Cutting a ring of 16 sites into fragments: lower bounds in the Hubbard model

The 16 sites have one orbital each, and the 16 bonds are 1–2–…–16 and 1–16. The Hamiltonian is H = −t Σ hᵢⱼ + U Σ nᵢ↑nᵢ↓, where hᵢⱼ = Σσ (c†ᵢσ cⱼσ + h.c.) hops along a bond. Here t = 1 and U = 6, so energies are in units of t.

We bound E₀, the lowest energy of this finite lattice model with 15 electrons, using interacting pieces of at most four sites.

Bounds are rounded outwards (lower ones down, upper ones up, after a tiny safety margin that can shift even round values). Gaps and percentages come from the printed numbers.

From above, the best determinant found gives −6.012 and a matrix-product state of bond dimension 200 gives E₀ ≤ −8.178, with a hopping energy of −13.3. For a lower bound, put xᵢ = nᵢ − 1 and qᵢ = xᵢ²/2. Since Σxᵢ = −1, the on-site terms equal 6Σqᵢ − 3, and any multiple μ(Σxᵢ + 1) can be subtracted. If H is cut into pieces, E₀ is at least the sum of their lowest eigenvalues, each taken over all electron numbers N and spins S (Anderson's bound).

Start with the bonds. Each term is shared equally among those of the 16 pieces that contain it. Here μ = −3. Like pieces share a row.

piece | how many | N, S | energy ≥
−h₁₂ + 3(q₁ + q₂) + (3/2)(x₁ + x₂) | 16 | 1, 1/2 or 2, 0 | −1.0001

So E₀ ≥ −16×1.0001 = −16.0016.

The next table tunes the shares, then adds a free-electron piece that spans the whole graph (its minimum is −Σ|one-electron levels|), and then lets overlapping pieces trade terms Sᵢ·Sⱼ, xᵢxⱼ and longer hops that cancel in the sum. Each entry has its own tuned μ.

pieces | how many | sites in each | equal | tuned | free piece | trades | gap/hopping energy | seconds
bonds | 16 | 2 | −16.01 | −16.01 | −15.13 | −15.13 | 52% | 0.1
stars (a site and its neighbours) | 16 | 3 | −11.04 | −10.54 | −10.54 | −10.54 | 18% | 0.2
connected sets of four | 16 | 4 | −10.58 | −9.69 | −9.69 | −9.68 | 11% | 0.3

For the connected sets of four, the three steps remove 37%, 0% and 0.4% of the equal shares' gap.

Here is a whole certificate on the connected sets of four, with the shares from the column “tuned” rounded. Here μ = −1.69, which leaves a constant of −1.31. Copies are images under the symmetries of H. A piece's slack is its mean in the symmetry-averaged trial state less its bound.

piece | copies | N, S | energy ≥ | slack
−0.27(h₁₂ + h₃₄) − 0.46h₂₃ + 0.65(q₁ + q₄) + 2.35(q₂ + q₃) + 0.25(x₁ + x₄) + 0.595(x₂ + x₃) | 16 | 4, 0 | −0.525 | 0.096

So E₀ ≥ −1.31 − 16×0.525 = −9.710. The best entry in the table of all the cuts gives −9.68 ≤ E₀ ≤ −8.178.